An electron and a repulsive charge in a spherical cavity: local-energy bounds

In effective atomic units, H = −½∇² + 1/r acts in the 3D continuum region r < 5, with ψ = 0 at r = 5. Bound E, the lowest level with ℓ = 0, from both sides. Levels are counted within that sector.

Bounds, including intermediate ones, are rounded outwards (lower ones down, upper ones up). Gaps and shortfalls come from the printed numbers.

Since 1/r ≥ 0.2, and the lowest level without it is at least 0.1973, E ≥ 0.3973.

Put r = 5x and write the radial function as f(x). On 0 < x < 1,
  Hf = [−x f″ − 2f′ + 10f]/(50x).
The boundary condition is f(1) = 0. If f > 0 inside, E lies between the extremes of the local energy e = Hf/f (Barta). For e to stay finite, f needs f′(0) = 5f(0) (the cusp) and f″(1) = −2f′(1).

For f = a₀ + a₁x + a₂x² + a₃x³ that means 5a₀ − a₁ = 0, a₀ + a₁ + a₂ + a₃ = 0 and a₁ + 3a₂ + 6a₃ = 0, so f = 3 + 15x − 31x² + 13x³ = (1 − x)(3 + 18x − 13x²). Then e = (168 − 65x)/(75 + 450x − 325x²), which is least near x = 0.89 and greatest at x = 0, so 0.50 ≤ E ≤ 2.24.

Degree 8 allows:
  f = (1 − x)(4 + 24x + 37x² − 4x³ − 41x⁴ − 29x⁵ + 48x⁶ − 13x⁷) = 4 + 20x + 13x² − 41x³ − 37x⁴ + 12x⁵ + 77x⁶ − 61x⁷ + 13x⁸,
  f′ = 20 + 26x − 123x² − 148x³ + 60x⁴ + 462x⁵ − 427x⁶ + 104x⁷,
  f″ = 26 − 246x − 444x² + 240x³ + 2310x⁴ − 2562x⁵ + 728x⁶,
  50x·Hf = 122x + 622x² + 330x³ − 730x⁴ − 3114x⁵ + 4186x⁶ − 1546x⁷ + 130x⁸,
  e = (61 + 372x + 537x² + 172x³ − 1385x⁴ + 708x⁵ − 65x⁶)/(100 + 600x + 925x² − 100x³ − 1025x⁴ − 725x⁵ + 1200x⁶ − 325x⁷).
Expand both polynomials in x^j(1 − x)^(7 − j):
j | numerator | denominator | ratio
0 | 61 | 100 | 0.6100
1 | 799 | 1300 | 0.6146
2 | 4050 | 6625 | 0.6113
3 | 10572 | 17025 | 0.6210
4 | 14248 | 23325 | 0.6108
5 | 9816 | 15950 | 0.6154
6 | 3228 | 5200 | 0.6208
7 | 400 | 650 | 0.6154
The denominators are positive, so f has no other zero and e is a weighted mean of the ratios. Rows 0 and 3 prove 0.6100 ≤ E ≤ 0.6210. Subdivision sharpens that to 0.6100 ≤ E ≤ 0.6175, with e least at x = 0.

The next level in the sector is Δ ≈ 0.741 higher. Polynomials fitted to flatten e about a numerical solution's energy, checked exactly, give:
degree | lower | upper | gap/Δ | seconds
5 | 0.54 | 0.71 | 0.23 | 0.007
7 | 0.6127 | 0.6192 | 0.0088 | 0.01
9 | 0.61570 | 0.61587 | 2.3e-4 | 0.01
11 | 0.6157778 | 0.6157805 | 3.6e-6 | 0.02
14 | 0.6157791159 | 0.6157791186 | 3.6e-9 | 0.03

At E ≈ 0.6158 the eigenfunction's series begins 1 + 5x + 3.20x² − 10.2x³ − 10.0x⁴ + 7.09x⁵, and f/4 begins 1 + 5x + 3.25x² − 10.3x³ − 9.25x⁴ + 3x⁵. The printed f of degree 8 has ⟨r⟩ ≈ 2.959, against 2.957 for the eigenfunction (both uncertified). Its bounds are 0.010 Δ apart, while its mean energy is only 9.1e-7 Δ above E (from unrounded values). The comparison bound falls short of the best upper bound by 0.29 Δ (potential's minimum).

The sector's lowest level of H + gr² is concave in g, with slope ⟨r²⟩. Local-energy bounds put it above 0.625145 at g = 0.001, above 0.606356 at g = −0.001 and below 0.615780 at g = 0. The two chords give 9.365 ≤ ⟨r²⟩ ≤ 9.424.